Quantum Max Cut on a graph with 6 vertices and 8 edges, with weights

On 6 qubits, hᵢⱼ = (1 − SWAPᵢⱼ)/2 projects on a singlet. Bound the top eigenvalue λ of Σ w hᵢⱼ over the 8 edges:
w = 3 on 2–3
w = 2 on 1–2, 1–5, 3–6, 4–5, 5–6
w = 1 on 2–4, 3–4

Bounds are rounded outwards (lower ones down, upper ones up). Percentages come from the printed bounds, and the share of λ that the matching achieves is rounded down.

Any state's score bounds λ from below. A maximum cut, {1,3,4,6} | {2,5}, misses 3–4, 3–6, and scores 12/2 as a product state. Singlets on the matching 1–2, 3–6, 4–5 leave 1/4 on the other edges, and score 6 + 9/4 = 8.25.

From above, a star of d edges has Σh ≤ (d+1)/2, so the positive parts of 2⟨h⟩ − 1 form a fractional matching. Its dual, yᵢ + yⱼ ≥ w with y = 2 on {3,5} and 1 on {1,2} (0 elsewhere), gives λ ≤ (15 + 6)/2 = 10.5.

Squares of Hermitian operators are nonnegative, and expand by h² = h and {hᵢⱼ, hᵢₖ} = (hᵢⱼ + hᵢₖ − hⱼₖ)/2. Images are under (1 6)(2 3).
  (4 − 3h₁₂ − 2h₂₃ − h₂₄)² = 16 − 10.5h₁₂ − 8h₂₃ − 4.5h₂₄ − 3h₁₃ − 1.5h₁₄ − h₃₄, weight 3, 2 images
  (2 − (h₁₅ + h₄₅ + h₅₆))² = 4 − 2(h₁₅ + h₄₅ + h₅₆) − 0.5(h₁₄ + h₁₆ + h₄₆), weight 16
The weighted sum is ≥ 0, with constant 2×3×16 + 16×4 = 160. Dropping non-edges, each coefficient of −h should reach 16w:
  1–2, 3–6: 3×10.5 = 31.5, short by 0.5 each
  1–5, 5–6: 16×2 = 32
  2–3: 2×3×8 = 48
  2–4, 3–4: 3×4.5 + 3×1 = 16.5
  4–5: 16×2 = 32
Since h ≤ 1, λ ≤ (160 + 1)/16 = 10.0625.

Diagonalization certifies 9.26039 ≤ λ ≤ 9.26040. Measured from the lower end, the stars are 13% off and these squares 8.7%. At level k of a hierarchy, a semidefinite program finds the best sum of squares of degree-k polynomials in Paulis or swaps:
  Pauli level 1 (9 moments): λ ≤ 12.4049, 34% off
  swap level 1 (34 moments): λ ≤ 9.3288, 0.74% off
  Pauli level 2 (34 moments): λ ≤ 9.26040, <0.001% off
  swap level 2 (43 moments, 0.1 s): λ ≤ 9.26040, <0.001% off

Uncertified ⟨h⟩ at swap level 1 (in brackets, the top eigenstate), for one edge of each symmetry class: 0.83 (0.89) on 1–2, 0.48 (0.44) on 1–5, 0.54 (0.44) on 2–3, 0.40 (0.44) on 2–4, 0.83 (0.89) on 4–5. The relaxation puts 4.051 on the 10 pairs within {1,2,3,5,6}, where a total spin ≥ 1/2 allows (5 − 1)(5 + 3)/8 = 4. That constraint alone gives 9.3097, closing 28% of the gap.

Total spin 3 scores 0. For each lower total spin S, the top eigenvalue, and its bound from swap level 1 with ⟨hS²⟩ = S(S+1)⟨h⟩ imposed:
  S = 2, irrep [5,1], dimension 6 − 1 = 5: x/2 ≈ 4.851, where x² − 13x + 32 = 0; bound 4.851
  S = 1, irrep [4,2], dimension 15 − 6 = 9: x/2 ≈ 8.694, where x³ − 38x² + 461x − 1784 = 0; bound 8.708
  S = 0, irrep [3,3], dimension 20 − 15 = 5: x/2 ≈ 9.260, where x² − 25x + 120 = 0; bound 9.261
Only S = 0 has a bound reaching λ.

By the printed squares alone, the matching achieves 8.25/10.0625 ≥ 81.9% of λ.